Lehmann's bounds on two ³B₁g levels of He₄⁶⁺ (60° rhombus, R = 1.25 bohr)

Two electrons move in the continuum around fixed nuclei: He(1), He(2), He(3) and He(4) go round a rhombus of side R, whose angle at He(1) is 60°, where R = 1.25. In atomic units Ĥ = h₁ + h₂ + 1/r₁₂, with h = −∇²/2 − 2/r_He(1) − 2/r_He(2) − 2/r_He(3) − 2/r_He(4). Energies omit the nuclear repulsion, 5·4/1.25 + 4/2.165 ≈ 17.848. The point group is D2h, with He(1) at (1.08, 0, 0), He(2) at (0, 0.63, 0), He(3) at (−1.08, 0, 0) and He(4) at (0, −0.63, 0). In the sector ³B₁g (transforming like xy), the levels are E₀ ≤ E₁ ≤ …, with each multiplet counted once. Enclose the lowest few together.

Energy bounds are rounded outwards (lower ones and ρ down, upper ones up), and certified gaps are rounded up. The height above E₀ and its percentage come from the printed bounds.

The states of h below −1.58 are counted by the eigenvalues above 1 of its Birman–Schwinger kernel. Expanding that in 2024 Sturmians, with a bound on the rest, shows that eigenvalue number 29 is at most 0.967, so there are only 28: 7×ag + 5×b₃u + 5×b₂u + 4×b₁u + 2×b₁g + 2×b₂g + 2×b₃g + au. Gaussian orbitals |i⟩ approximate those, and b₃u + 2×ag + b₁g + b₂u + b₂g + b₃g more, marked °, allow for correlation. Bounds on their residuals prove h ≥ Σ eᵢ|i⟩⟨i| − 1.58(1 − P), where P projects on all 35. These are the main ones used below, with their radius about the centre of charge, their mean inverse distance from each kind of centre (which shows where they sit) and their e:

orbital | √⟨r²⟩ | ⟨1/r_He(1)⟩ | ⟨1/r_He(2)⟩ | e
1ag | 0.844 | 0.98 | 1.44 | −7.550
1b₃u | 1.18 | 1.38 | 0.86 | −5.984
1b₂u | 0.993 | 0.77 | 1.59 | −5.759
2ag | 1.30 | 1.31 | 0.98 | −4.832
1b₁g | 1.6 | 0.72 | 0.74 | −3.322
2b₂u | 2.1 | 0.52 | 0.72 | −2.840
2b₃u | 2.2 | 0.62 | 0.55 | −2.776
2b₁g | 3.1 | 0.42 | 0.43 | −1.874
3b₁g° | 2.3 | 0.69 | 0.82 | −0.824

Without repulsion a configuration has its bare energy, the sum of its e. A state with an electron outside P is only known to lie above −7.550 − 1.58 = −9.130, a ceiling on every bound from these orbitals. Bazley's projection restores part of the repulsion: by Cauchy–Schwarz, 1/r₁₂ is at least the operator that is (Q r₁₂ Q)⁻¹ on a set Q of configurations and 0 elsewhere, so that replacement lowers every level.

Alone in Q, a configuration is lifted by 1/⟨r₁₂⟩, which is less than its true ⟨1/r₁₂⟩, while the others stay at their bare energies. The lowest few are:

sector | configuration | bare | ⟨r₁₂⟩ | bare + 1/⟨r₁₂⟩ | ⟨1/r₁₂⟩
³B₁g | 1b₃u 1b₂u | −5.984 − 5.759 = −11.743 | 1.465 | −11.06 | 0.773
³B₁g | 1ag 1b₁g | −7.550 − 3.322 = −10.872 | 1.714 | −10.29 | 0.680
³B₁g | 1ag 2b₁g | −7.550 − 1.874 = −9.424 | 2.992 | −9.09 | 0.412
³B₁g | 1b₃u 2b₂u | −5.984 − 2.840 = −8.824 | 2.277 | −8.38 | 0.521
³B₁g | 1b₂u 2b₃u | −5.759 − 2.776 = −8.535 | 2.313 | −8.10 | 0.516
³B₁g | 1ag 3b₁g° | −7.550 − 0.824 = −8.374 | 2.069 | −7.89 | 0.698
³B₁g | 2ag 1b₁g | −4.832 − 3.322 = −8.154 | 1.915 | −7.63 | 0.646

That projection supplies a ρ ≤ Eₙ. Take the lowest n Ritz functions ψ of K correlated Gaussians, with upper bounds λ and residuals r = (Ĥ − λ)ψ. If their matrix of (Ĥ − x)(Ĥ − ρ) has k negative eigenvalues, then at least k levels lie between x and ρ, so Eₙ₋ₖ > x. That is Lehmann's bound. Even with half its kinetic energy, h is certified to stay above −9.7. So with T the electrons' kinetic energy and any s > 0, Ĥ + c ≥ (T + s)/2 for c = 19.4 + s/2. Dividing the product by Ĥ + c gives a weighted bound, in which (ρ + c)μ takes the place of ‖r‖² when x is near λ, for a certified μ ≥ 2⟨r|(T + s)⁻¹|r⟩. For comparison, "one by one" estimates the gap from applying that to single functions from the top down, each taking as its ρ the better of the result for the level above and Bazley's bound on it.

³B₁g has 9·3 (ag⊗b₁g) + 6·6 (b₃u⊗b₂u) + 4·1 (b₁u⊗au) + 3·3 (b₂g⊗b₃g) = 76 configurations. With Q made from the lowest orbitals:

orbitals | size of Q | E₀ ≥ | E₁ ≥ | E₂ ≥
3 | 1 | −11.061 | −10.872 | −9.424
9 | 5 | −11.045 | −10.286 | −9.424
13 | 11 | −11.030 | −10.276 | −9.424
28 | 47 | −11.022 | −10.255 | ceiling
31 | 62 | −11.012 | −10.241 | ceiling
35 | 76 | −11.008 | −10.238 | ceiling

Take n = 2, ρ = −9.13, s = 5 and c = 21.9. In brackets is each Ritz value's gap to its weighted lower bound, with both rounded outwards:

K | λ₀ | λ₁ | seconds
8 | −10.903 (1.216) | −10.106 (1.828) | 0.9
16 | −10.962 (0.277) | −10.189 (0.594) | 2.0
32 | −10.980 (0.057) | −10.214 (0.129) | 5.3
64 | −10.9837 (0.0100) | −10.218 (0.023) | 15
128 | −10.9842 (0.0016) | −10.2195 (0.0037) | 48
256 | −10.98436 (0.00023) | −10.21964 (0.00054) | 180

At K = 256, the certified gaps compare with the estimates from the matrix's diagonal alone:

level | ‖r‖²/(ρ − λ) | unweighted gap | μ(ρ + c)/(ρ − λ) | weighted gap | one by one
E₀ | 0.359/1.85436 ≈ 0.19 | 0.20 | 3.16×10⁻⁵·12.77/1.85436 ≈ 0.00022 | 0.00023 | 0.00048
E₁ | 0.188/1.08964 ≈ 0.17 | 0.18 | 4.52×10⁻⁵·12.77/1.08964 ≈ 0.00053 | 0.00054 | 0.00053

level | leading configurations (uncertified) | best enclosure | height above E₀
E₀ | 1b₃u 1b₂u over 99% | [−10.98459, −10.98436] | —
E₁ | 1ag 1b₁g 98% | [−10.22018, −10.21964] | [0.76418, 0.76495] (±0.050%)